An off-centre donor in a flat parabolic dot and a perpendicular magnetic field

The confinement has ω_x = 0.5 and ω_y = 0.5, and B = 2 lies along z. In effective atomic units and without spin, H = ½(p + A)² + 0.125(x − 0.5)² + 0.125y² − 1/r, with A = (−y, x). Enclose E, the lowest level, in the 2D continuum.

Bounds, including intermediate ones, are rounded outwards (lower ones down, upper ones up). Gaps and percentages come from the printed numbers.

Expanded, H = H₀ − 1/r with H₀ = ½p² + 0.625r² − 0.125x + L_z + 0.03125. Its normal modes have Ω⁴ − 4.5Ω² + 0.0625 = 0, or Ω = 0.1180 and 2.118. So its spectrum starts at E₀ ≈ 1.118.

By the diamagnetic inequality, 0.49(p + A)² − 1/r ≥ −2/0.98. The rest of H is at least 0.073, so E ≥ −1.968. Giving 0.095p² to the attraction puts its level n = 1/2 at −2/0.19. Then H₀ − 0.095p² has Ω⁴ − 4.025Ω² + 0.00015625 = 0, or Ω = 0.006231 and 2.006; and a classical minimum of −0.475, so it's at least 0.531. Together, E ≥ −9.996. From above, the trial function e^(−λr) with n, m = 1/2, 0 has ⟨H⟩ = 0.5λ² − 2λ + 0.03125 + 0.9375/λ², and λ = 2.2 gives E ≤ −1.755.

To prove E ≥ ε, show that H − ε has no negative eigenvalue. For a share t of the kinetic energy, write H − ε = [t(p² + λ²)/2 − 1/r] + W. The bracket is diagonal in the Sturmians, which are Coulomb functions with the common exponent λ and ⟨1/r⟩ = 1. Its entries are tλn − 1, with n = radial nodes + |m| + ½, so only the first few are negative. If W ≥ 0, then W ≥ WP(PWP)⁻¹PW for any projector P (Aronszajn), and with P on a few Sturmians that leaves a finite matrix. For one function φ, with w = ⟨s, Wφ⟩ on each Sturmian s, the determinant changes sign, so that one negative eigenvalue is lifted, if ⟨φ, Wφ⟩ + Σw²/(tλn − 1) < 0. Sturmians left out of a table have w = 0.

Take t = 0.19, λ = 6 and ε = −3.2. Then H₀ − 0.095p² has Ω⁴ − 4.025Ω² + 0.00015625 = 0, or Ω = 0.00623059 and 2.00623; and a classical minimum of −0.475, so it's at least 0.53123. That is at least ε + tλ²/2 = 0.22, so W ≥ 0. For the single Sturmian φ with n, m = 1/2, 0, which L_z annihilates,
  Wφ = [2.43/r − 14.76875 + 0.625r² − 0.125x]φ.
The table has each operator's element between s and φ at λ = 1. By scaling, w is their sum with the weights −14.76875/6 ≈ −2.4615, 0.625/6³ ≈ 0.0028935 and −0.125/6² ≈ −0.0034722, plus 2.43 for s = φ.
s (n, m) | overlap | r² | x | w | tλn − 1 | w²/(tλn − 1)
1/2, 0 | 1/2 | 3/4 | 0 | 1.201 | −0.43 | −3.354
3/2, 0 | −1/2 | −9/4 | 0 | 1.224 | 0.71 | 2.110
3/2, 1 | 0 | 0 | 3√2/8 | −0.001841 | 0.71 | 4.8e-6
3/2, −1 | 0 | 0 | 3√2/8 | −0.001841 | 0.71 | 4.8e-6
5/2, 0 | 0 | 9/4 | 0 | 0.006510 | 1.85 | 2.3e-5
5/2, 1 | 0 | 0 | −√6/8 | 0.001063 | 1.85 | 6.1e-7
5/2, −1 | 0 | 0 | −√6/8 | 0.001063 | 1.85 | 6.1e-7
7/2, 0 | 0 | −3/4 | 0 | −0.002170 | 2.99 | 1.6e-6
The last column and ⟨φ, Wφ⟩ = 1.201 add up to −0.043 < 0. That lifts the bracket's only negative entry, so E ≥ −3.2.

A mixture φ = Σ c·s does better, at t = 0.19, λ = 4 and ε = −1.85. Then H₀ − 0.095p² has Ω⁴ − 4.025Ω² + 0.00015625 = 0, or Ω = 0.00623059 and 2.00623; and a classical minimum of −0.475, so it's at least 0.53123. That covers ε + tλ²/2 = −0.33. With ⟨X⟩ for ⟨s, Xφ⟩ at λ = 4,
  w = ⟨s, Wφ⟩ = 3.24·n·c − 6.11875⟨1⟩ + 0.625⟨r²⟩ − 0.125⟨x⟩, as L_z annihilates φ.
s (n, m) | c | ⟨1⟩ | ⟨r²⟩ | ⟨x⟩ | w | tλn − 1 | w²/(tλn − 1)
1/2, 0 | 20 | 3.2500 | 0.48047 | 0 | 12.814 | −0.62 | −264.84
3/2, 0 | −6 | −5.0000 | −1.8633 | 0 | 0.26919 | 0.14 | 0.518
3/2, 1 | 0 | 0 | 0 | 1.3590 | −0.16988 | 0.14 | 0.206
3/2, −1 | 0 | 0 | 0 | 1.3590 | −0.16988 | 0.14 | 0.206
5/2, 0 | 1 | 2.1250 | 2.8242 | 0 | −3.1372 | 0.9 | 10.936
5/2, 1 | 0 | 0 | 0 | −1.4735 | 0.18419 | 0.9 | 0.0377
5/2, −1 | 0 | 0 | 0 | −1.4735 | 0.18419 | 0.9 | 0.0377
7/2, 0 | 0 | −0.375000 | −2.09766 | 0 | 0.98349 | 1.66 | 0.583
7/2, 1 | 0 | 0 | 0 | 0.622456 | −0.077807 | 1.66 | 0.00365
7/2, −1 | 0 | 0 | 0 | 0.622456 | −0.077807 | 1.66 | 0.00365
9/2, 0 | 0 | 0 | 0.77344 | 0 | 0.48340 | 2.42 | 0.0966
9/2, 1 | 0 | 0 | 0 | −0.104816 | 0.013102 | 2.42 | 7.09e-5
9/2, −1 | 0 | 0 | 0 | −0.104816 | 0.013102 | 2.42 | 7.09e-5
11/2, 0 | 0 | 0 | −0.117188 | 0 | −0.073243 | 3.18 | 0.00169
Here Σ cw = 251.5 and the last column sums to −252.2. Their total is negative, so E ≥ −1.85.

Now P takes all Sturmians with n ≤ N. The upper bound is Rayleigh–Ritz's in the same shells, with its own λ, and both are checked in interval arithmetic.
N | functions | λ | t | lower | upper | gap/binding | seconds, given λ
1/2 | 1 | 6.5 | 0.18 | −3.1 | −1.75 | 0.47 | 0.01
3/2 | 4 | 2.9 | 0.19 | −1.789 | −1.7672 | 0.0075 | 0.01
5/2 | 9 | 2.5 | 0.19 | −1.781 | −1.7684 | 0.0044 | 0.01
9/2 | 25 | 2.5 | 0.19 | −1.76960 | −1.769467 | 4.6e-5 | 0.01
13/2 | 49 | 4 | 0.19 | −1.7694838 | −1.76948001 | 1.3e-6 | 0.02
19/2 | 100 | 4 | 0.19 | −1.7694806681 | −1.7694806640 | 1.4e-9 | 0.03
With E₀ ≈ 1.11803398875, the binding energy obeys 2.8875146527 ≤ E₀ − E ≤ 2.8875146569, and relative gaps use its lower end. The earlier lower bounds fall short of the best upper one by 6.9% (diamagnetic inequality), 285% (shared kinetic energy), 50% (one-function projection) and 2.8% (mixture).

Perturbation theory from −2 adds 17/64 at first order, and −0.06065 (|m| = 0) and −0.001282 (|m| = 1) at second order. Its total, −1.7963, is below the best lower bound by 0.93% of the binding energy.

Keeping only the lowest angular momenta, at N = 9/2 and the same λ, with t searched afresh:
max abs(m) | its weight in ψ at N = 19/2 (uncertified) | lower | upper
0 | 0.99968 | none found | −1.76
1 | 3.1e-4 | −1.76961 | −1.769467
2 | 1.8e-7 | −1.76960 | −1.769467
3 | 2.0e-10 | −1.76960 | −1.769467

The best Ritz function's moments (uncertified), with the first trial's in brackets, are ⟨1/r⟩ ≈ 4.31 (4.40), ⟨x²⟩ ≈ 0.143 (0.155), ⟨y²⟩ ≈ 0.142 (0.155), ⟨x⟩ ≈ 0.0123 (0) and ⟨L_z⟩ ≈ −1.81e-4 (0).

Varying the offset, which leaves E₀ the same:
offset | binding at least | at most
0.05 | 2.9176 | 2.9180
0.3 | 2.9070 | 2.9073
0.5 | 2.8875 | 2.8876
0.65 | 2.8664 | 2.8667

The lowest level of H + gx is concave in g, and its slope is the mean ⟨x⟩. So the chords between lower bounds at ±g and E ≤ −1.7694806640 enclose that mean.
g | lower at g | lower at −g | mean ≥ | ≤
0.04 | −1.7690663202 | −1.7700535495 | 0.0103 | 0.0144
0.004 | −1.7694321086 | −1.7695308127 | 0.01213 | 0.01254
0.0004 | −1.7694757408 | −1.7694856112 | 0.012308 | 0.012368